An interlayer exciton in a magnetic field

The carriers' planes are d = 1 apart, so v = 1/√(r² + 1). In excitonic units the relative motion in the continuum plane has H = −½∇² + V, with V = −v + 0.0003125r² for equal masses and zero pseudomomentum in a field B = 0.05. Enclose E, the lowest level with angular momentum m = 0.

Bounds are rounded outwards (lower ones down, upper ones up), and coefficients so as to lower each tangent and raise the parabola. Gaps and percentages come from the printed numbers.

Near 0, v ≈ 1 − 0.5r², and far out v ≈ 1/r − 0.5/r³. Since V ≥ −1/r, the Coulomb level with no nodes, n = 1/2, gives E ≥ −1²/(2·0.5²) = −2. V is convex in 1/r, so it lies above its tangent at r = 0.86, −0.436 − 0.2777/r. Hence E ≥ −0.436 − 0.2777²/(2·0.5²) ≥ −0.591. V is concave in r², so it lies below the parabola −0.72 + 0.07476r² that touches at r = 1.6. Its frequency is ω = √0.14952, so E ≤ −0.72 + ω ≤ −0.333.

The positive function ψ = (r + 1.1)^(1.1) exp(−r) has
  Hψ/ψ = V − 0.5 + 1.6/(r + 1.1) − 0.055/(r + 1.1)².
Interval arithmetic shows that this exceeds −0.459 everywhere, so by Barta's theorem E does too.
Some values, each from the unrounded v:
r | r·v | V | tangent | parabola | Hψ/ψ
0.05 | 0.0499 | −0.999 | −5.99 | −0.720 | −0.149
0.2 | 0.196 | −0.981 | −1.82 | −0.717 | −0.282
0.4 | 0.371 | −0.928 | −1.13 | −0.708 | −0.386
0.8 | 0.625 | −0.781 | −0.783 | −0.672 | −0.454
1 | 0.707 | −0.707 | −0.714 | −0.645 | −0.457
2 | 0.894 | −0.446 | −0.575 | −0.421 | −0.436
4 | 0.970 | −0.238 | −0.505 | 0.476 | −0.426
8 | 0.992 | −0.104 | −0.471 | 4.06 | −0.429

Temple's E ≥ ⟨H⟩ − variance/(ρ − ⟨H⟩) needs a floor ρ under all but one level of m = 0. The tangent at r = 2.7, with n = 3/2, gives −0.0351 − 0.837²/(2·1.5²) ≥ −0.1908. That is used as ρ. The trial φ = (1 + 0.91r)exp(−0.91r) has Hφ = (0.8281 − 0.3767855r)exp(−0.91r) + Vφ, so ⟨H⟩ ≈ 0.13802 − 0.57064 + 0.00126 = −0.43136, the first term being kinetic, with variance 0.00123. Subtracting 0.00123/0.241 gives E ≥ −0.4365.

Lehmann's and Ritz's bounds from (1 + αr)exp(−αr), with a geometric sequence of α chosen afresh in each row. The moments (uncertified) are Ritz's, and the variance is that of the mixture with the highest Temple bound. Gaps are relative to the last ⟨v⟩.
functions | first α | ratio | ⟨r⟩ | ⟨v⟩ | variance | lower | upper | gap/⟨v⟩ | seconds, given the α
1 | 0.91 | – | 1.71 | 0.571 | 0.0012 | −0.4365 | −0.4313 | 0.0088 | 0.02
2 | 1 | 2 | 1.60 | 0.589 | 7.0e-5 | −0.43298 | −0.43271 | 4.6e-4 | 0.03
3 | 1 | 1.5 | 1.60 | 0.590 | 5.0e-6 | −0.432747 | −0.432729 | 3.1e-5 | 0.03
5 | 1 | 1.5 | 1.60 | 0.590 | 7.2e-7 | −0.4327346 | −0.4327326 | 3.4e-6 | 0.04
8 | 1 | 1.3 | 1.60 | 0.590 | 1.4e-9 | −0.4327331027 | −0.4327330982 | 7.6e-9 | 0.06

So −0.4327331027 ≤ E ≤ −0.4327330982. Half of the variance comes from r < 0.90 with one function, and from r < 5.8 with 8. Relative to ⟨v⟩, the earlier lower bounds fall short of the best upper one by 266% (Coulomb), 27% (tangent) and 4.5% (Barta).

Varying B:
B | tangent | parabola | lower | upper
0.0175 | −0.59 | −0.334 | −0.43370 | −0.43369
0.035 | −0.591 | −0.333 | −0.43329 | −0.43328
0.05 | −0.591 | −0.333 | −0.43274 | −0.43273
0.07 | −0.59 | −0.332 | −0.43170 | −0.43169
0.14 | −0.589 | −0.327 | −0.42552 | −0.42551